The order of the low levels of two electrons on three charges 3/2 (line with spacings R and 2R, R = 1 bohr)

Two electrons move in the continuum around fixed point charges: X(1), X(2) and X(3) lie on a line in that order, with spacings R and 2R, where R = 1. In atomic units Ĥ = h₁ + h₂ + 1/r₁₂, with h = −∇²/2 − (3/2)/r_X(1) − (3/2)/r_X(2) − (3/2)/r_X(3). Energies omit the Coulomb energy among the centres, (9/4)/1 + (9/4)/2 + (9/4)/3 = 4.125. The point group is C∞v, of whose rotations about the z axis only multiples of 45° are used to sort the states. Levels are numbered 1¹Σ⁺, 2¹Σ⁺, … in each sector. How much of their order can be proved?

Bounds are rounded outwards (lower ones down, upper ones up). Gaps come from the printed numbers.

The states of h below −0.485 are counted by the eigenvalues above 1 of its Birman–Schwinger kernel. Expanding that in 1518 Sturmians, with a bound on the rest, shows that eigenvalue number 31 is at most 0.986, so there are only 30: 10×σ + 6×π + 3×δ + φ. Gaussian orbitals |i⟩ approximate those, and 5×σ + 3×π + δ more allow for correlation. Bounds on their residuals prove h ≥ Σ eᵢ|i⟩⟨i| − 0.485(1 − P), where P projects on all 43. These are the main ones used below, with their radius about the centre of charge, their mean inverse distance from each kind of centre (which shows where they sit) and their e:

orbital | √⟨r²⟩ | ⟨1/r_X(1)⟩ | ⟨1/r_X(2)⟩ | ⟨1/r_X(3)⟩ | e
1σ | 1.15 | 1.37 | 1.57 | 0.44 | −3.446
2σ | 1.72 | 0.61 | 0.64 | 1.30 | −2.435
3σ | 1.85 | 0.97 | 0.97 | 0.75 | −1.845
1π | 1.94 | 0.60 | 0.68 | 0.43 | −1.594
4σ | 2.6 | 0.52 | 0.55 | 0.41 | −1.289
2π | 2.7 | 0.43 | 0.44 | 0.48 | −1.103
5σ | 3.5 | 0.34 | 0.36 | 0.45 | −1.020

Without repulsion a configuration has its bare energy, the sum of its e. A state with an electron outside P is only known to lie above −3.446 − 0.485 = −3.931, a ceiling on every bound from these orbitals. Bazley's projection restores part of the repulsion: by Cauchy–Schwarz, 1/r₁₂ is at least the operator that is (Q r₁₂ Q)⁻¹ on a set Q of configurations and 0 elsewhere, so that replacement lowers every level. Here Q holds all 1849 products, and the true Ĥ in the same space gives upper bounds (15 s). Each gap is relative to the level's distance below the one-electron ion at −3.442.

level | leading configuration (uncertified) | its bare energy | lower | upper | gap
1¹Σ⁺ | (1σ)² 92% | −3.446 − 3.446 = −6.892 | −5.937 | −5.881 | 2.3%
1³Σ⁺ | 1σ 2σ 97% | −3.446 − 2.435 = −5.881 | −5.420 | −5.408 | 0.61%
2¹Σ⁺ | 1σ 2σ 87% | −3.446 − 2.435 = −5.881 | −5.322 | −5.296 | 1.4%
2³Σ⁺ | 1σ 3σ 95% | −3.446 − 1.845 = −5.291 | −4.711 | −4.693 | 1.4%
1³Π | 1σ 1π 94% | −3.446 − 1.594 = −5.040 | −4.525 | −4.514 | 1.0%
3¹Σ⁺ | 1σ 3σ 78% | −3.446 − 1.845 = −5.291 | −4.513 | −4.460 | 5.2%
1¹Π | 1σ 1π 86% | −3.446 − 1.594 = −5.040 | −4.467 | −4.449 | 1.8%
3³Σ⁺ | 1σ 4σ 94% | −3.446 − 1.289 = −4.735 | −4.322 | −4.310 | 1.4%
4¹Σ⁺ | 1σ 4σ 73% | −3.446 − 1.289 = −4.735 | −4.290 | −4.271 | 2.3%
5¹Σ⁺ | (2σ)² 55% | −2.435 − 2.435 = −4.870 | −4.199 | −4.169 | 4.1%
4³Σ⁺ | 1σ 5σ 90% | −3.446 − 1.020 = −4.466 | −4.168 | −4.158 | 1.4%
2³Π | 1σ 2π 90% | −3.446 − 1.103 = −4.549 | −4.166 | −4.153 | 1.8%

The same calculation puts every other level at −4.151 or above, so exactly 5·1 + 1·2 + 4·3 + 2·6 = 31 states lie lower, counting each level's spin and spatial degeneracy. The proved order is 1¹Σ⁺ < 1³Σ⁺ < 2¹Σ⁺ < 2³Σ⁺ < 1³Π < {3¹Σ⁺, 1¹Π} < 3³Σ⁺ < 4¹Σ⁺ < 5¹Σ⁺ < {4³Σ⁺, 2³Π}, with overlapping enclosures in braces. Repulsion puts 1³Π below 3¹Σ⁺, although 1σ 1π starts 0.251 above 1σ 3σ.

Separate Temple–Lehmann bounds with correlated Gaussians narrow 1¹Σ⁺ to [−5.8864583, −5.8864078], 1³Σ⁺ to [−5.4091430, −5.4091000], 2¹Σ⁺ to [−5.29887, −5.29867] and 1³Π to [−4.515785, −4.515376].

Where one configuration makes up at least half of both a triplet and a singlet of the same symmetry, the best of these enclosures test Hund's rule. The means are those of the pure configuration in each spin:

configuration | levels | ⟨r₁₂⟩ | ⟨1/r₁₂⟩ | singlet − triplet | lower level
1σ 2σ | 1³Σ⁺, 2¹Σ⁺ | 2.33, 2.06 | 0.492, 0.658 | [0.1102300, 0.1104730] | triplet
1σ 3σ | 2³Σ⁺, 3¹Σ⁺ | 1.99, 1.73 | 0.607, 0.912 | [0.180, 0.251] | triplet
1σ 1π | 1³Π, 1¹Π | 2.10, 1.89 | 0.562, 0.691 | [0.048376, 0.066785] | triplet
1σ 4σ | 3³Σ⁺, 4¹Σ⁺ | 2.58, 2.54 | 0.448, 0.532 | [0.020, 0.051] | triplet